Lower bounds from smaller clusters, for charges (+2, −1, −1, +2, −1) of masses (2, 2, 1.5, 1, 1) in a plane

Five point charges move in a continuous plane, with H = Σ pᵢ²/2mᵢ + Σᵢ<ⱼ qᵢqⱼ/rᵢⱼ and ħ = 1. Particles 1 to 5 have charges +2, −1, −1, +2, −1 and masses 2, 2, 1.5, 1, 1. E is the bottom of the spectrum, at zero total momentum. Labels such as 12 name groups of particles. Bound E by splitting H.

Bounds are rounded outwards (lower ones down, upper ones up). Gaps, and percentages of them, come from the printed numbers.

If H is split into pieces, E is at least the sum of their ground energies. An attraction −g/r with kinetic energy νk²/2, where the momentum k is conjugate to the separation, has the ground energy −2g²/ν. An isolated pair has ν = 1/mᵢ + 1/mⱼ:
attracting pairs | g | ν | energy alone
12 | 2 | 1 | −8
13 | 2 | 7/6 | −48/7
15 | 2 | 1.5 | −16/3
24 | 2 | 1.5 | −16/3
34 | 2 | 5/3 | −4.8
45 | 2 | 2 | −4

Drop the repulsions (14, 23, 25, 35) and divide each particle's kinetic energy equally among its attractions. Rounded down, the pairs get ν₁₂ = 5/12; ν₁₃ = 0.5; ν₁₅ = ν₃₄ = 2/3; ν₂₄ = 7/12; ν₄₅ = 5/6, so E ≥ −2[4/(5/12) + 4/0.5 + 2 × 4/(2/3) + 4/(7/12) + 4/(5/6)] ≥ −82.515. Better, particle 1 gives 0.54 to 12, 0.36 to 13 and 0.1 to 15; 2 gives 0.68 to 12 and 0.32 to 24; 3 gives 0.65 to 13 and 0.35 to 34; 4 gives 0.45 to 24, 0.38 to 34 and 0.17 to 45; 5 gives 0.56 to 15 and 0.44 to 45. Then ν₁₂ = ν₁₅ = ν₂₄ = ν₄₅ = 0.61; ν₁₃ = ν₃₄ = 0.6133, and E ≥ −2[4 × 4/0.61 + 2 × 4/0.6133] ≥ −78.548.

At zero total momentum p₁ can be eliminated, and any combination Σcₙpₙ with cⱼ − cᵢ = 1 (and c₁ = 0) is conjugate to the separation of i and j. A semidefinite program picks
k₁₂ = p₂ + 0.36p₃ + 0.533p₄ + 0.368p₅, ν₁₂ = 0.76
k₁₃ = 0.3p₂ + p₃ + 0.459p₄ + 0.311p₅, ν₁₃ = 0.833
k₁₅ = 0.224p₂ + 0.228p₃ + 0.349p₄ + p₅, ν₁₅ = 0.974
k₂₄ = −0.325p₂ + 0.133p₃ + 0.675p₄ + 0.142p₅, ν₂₄ = 0.911
k₃₄ = 0.108p₂ − 0.406p₃ + 0.594p₄ + 0.124p₅, ν₃₄ = 0.962
k₄₅ = −0.083p₂ − 0.089p₃ − 0.465p₄ + 0.535p₅, ν₄₅ = 1.074
To three decimals, Σνk² is 0.999p₂² + 1.165p₃² + 1.497p₄² + 1.498p₅² + 0.999p₂·p₃ + 0.998p₂·p₄ + 0.997p₂·p₅ + p₃·p₄ + 0.999p₃·p₅ + 0.998p₄·p₅, and twice the kinetic energy is p₂² + 1.167p₃² + 1.5p₄² + 1.5p₅² + p₂·p₃ + p₂·p₄ + p₂·p₅ + p₃·p₄ + p₃·p₅ + p₄·p₅. Unrounded, the latter minus the former is positive semidefinite. So E ≥ −2[4/0.76 + 4/0.833 + 4/0.974 + 4/0.911 + 4/0.962 + 4/1.074] ≥ −52.891.

A triple can also keep part of a repulsion. Each takes a positive part of the kinetic form, which fixes its three ν (rounded here, with their shares of the isolated values; the rest of each is spent in triples that lack that pair). Its energy is at least inf (hφ)/φ for its Hamiltonian h and any φ > 0 (Barta). Here log φ is a polynomial of 255 terms in compactified distances, and Bernstein expansions verify the infimum. With optimized shares:
123: potential −0.54/r₁₂ − 0.66/r₁₃ + 0.75/r₂₃, with ν₁₂ = 0.2533 (25%), ν₁₃ = 0.3450 (30%), ν₂₃ = 0.0615 (5.3%). Its pair 13 alone would have −2.525, and the triple is above −2.5794.
125: potential −0.4/r₁₂ − 0.62/r₁₅ + 0.6/r₂₅, with ν₁₂ = 0.1855 (19%), ν₁₅ = 0.3828 (26%), ν₂₅ = 0.0920 (6.1%). Its pair 15 alone would have −2.008, and the triple is above −2.0467.
135: potential −0.36/r₁₃ − 0.46/r₁₅ + 0.51/r₃₅, with ν₁₃ = 0.1820 (16%), ν₁₅ = 0.2746 (18%), ν₃₅ = 0.0686 (4.1%). Its pair 15 alone would have −1.541, and the triple is above −1.5680.
124: potential −1.06/r₁₂ − 1.46/r₂₄ + 1.56/r₁₄, with ν₁₂ = 0.4888 (49%), ν₂₄ = 0.8394 (56%), ν₁₄ = 0.1808 (12%). Its pair 24 alone would have −5.079, and the triple is above −5.1640.
134: potential −0.98/r₁₃ − 1.38/r₃₄ + 1.4/r₁₄, with ν₁₃ = 0.5392 (46%), ν₃₄ = 0.8915 (53%), ν₁₄ = 0.1430 (9.5%). Its pair 34 alone would have −4.272, and the triple is above −4.3457.
234: potential −0.24/r₂₄ − 0.24/r₃₄ + 0.25/r₂₃, with ν₂₄ = 0.1641 (11%), ν₃₄ = 0.1761 (11%), ν₂₃ = 0.0142 (1.2%). Its pair 24 alone would have −0.7020, and the triple is above −0.8425.
245: potential −0.3/r₂₄ − 0.42/r₄₅ + 0.4/r₂₅, with ν₂₄ = 0.1998 (13%), ν₄₅ = 0.3230 (16%), ν₂₅ = 0.0377 (2.5%). Its pair 45 alone would have −1.092, and the triple is above −1.2033, by a smaller φ of 107 terms.
345: potential −0.38/r₃₄ − 0.46/r₄₅ + 0.49/r₃₅, with ν₃₄ = 0.2588 (16%), ν₄₅ = 0.3464 (17%), ν₃₅ = 0.0405 (2.4%). Its pair 45 alone would have −1.222, and the triple is above −1.3554, by a smaller φ of 107 terms.
145: potential −0.92/r₁₅ − 1.12/r₄₅ + 1.04/r₁₄, with ν₁₅ = 0.6791 (45%), ν₄₅ = 0.9030 (45%), ν₁₄ = 0.0819 (5.5%). Its pair 45 alone would have −2.778, and the triple is above −3.5518, by a smaller φ of 71 terms.
So E ≥ −2.5794 − 2.0467 − 1.5680 − 5.1640 − 4.3457 − 0.8425 − 1.2033 − 1.3554 − 3.5518 ≥ −22.657.

From above, 300 correlated Gaussians give E ≤ −16.813, in ball arithmetic. Relative to that energy:
pieces | E ≥ | gap | seconds
pairs, equal shares | −82.515 | 391% | –
pairs, tuned shares | −78.548 | 367% | –
pairs, mixed momenta | −52.891 | 215% | 0.05
triples | −22.657 | 35% | 720
Thus −22.657 ≤ E ≤ −16.813, from the row for triples. Triples close 84% of the gap that pairs leave.

The rest is uncertified. The triples' own trial energies add up to −22.030, so up to about 11% of their gap comes from bounding them, and the rest from the splitting. With the repulsions dropped, the best triples would give about −50.5. In the Gaussian state the repulsion is 8.80 (14), 3.14 (23), 2.73 (25) and 2.58 (35), or 48% of the pairs' gap of 36.078. Each triple's mean in that state exceeds its bound. The last column is the loss, relative to |E|, of the best splitting without that triple and its copies.
triple | mean | excess, over all copies | loss without it
123 | −1.8881 | 0.6913 | 3.8%
125 | −1.4663 | 0.5804 | 2.1%
135 | −1.0016 | 0.5664 | 1.2%
124 | −4.4580 | 0.7060 | 14%
134 | −3.6580 | 0.6877 | 11%
234 | −0.3727 | 0.4698 | 0.50%
245 | −0.5704 | 0.6329 | 0.81%
345 | −0.6920 | 0.6634 | 1.0%
145 | −2.7067 | 0.8451 | 7.2%

The relaxations' optimal ⟨1/r⟩, beside the Gaussian state's:
pairs | coupling | pairs' optimum | triples' optimum | Gaussians
12 | −2 | 10.5 | 5.9 | 6.18
13 | −2 | 9.60 | 5.3 | 4.92
14 | +4 | dropped | 1.9 | 2.20
15 | −2 | 8.21 | 4.5 | 3.72
23 | +1 | dropped | 2.1 | 3.14
24 | −2 | 8.78 | 4.7 | 3.55
25 | +1 | dropped | 1.9 | 2.73
34 | −2 | 8.32 | 4.4 | 3.66
35 | +1 | dropped | 1.7 | 2.58
45 | −2 | 7.45 | 3.9 | 3.42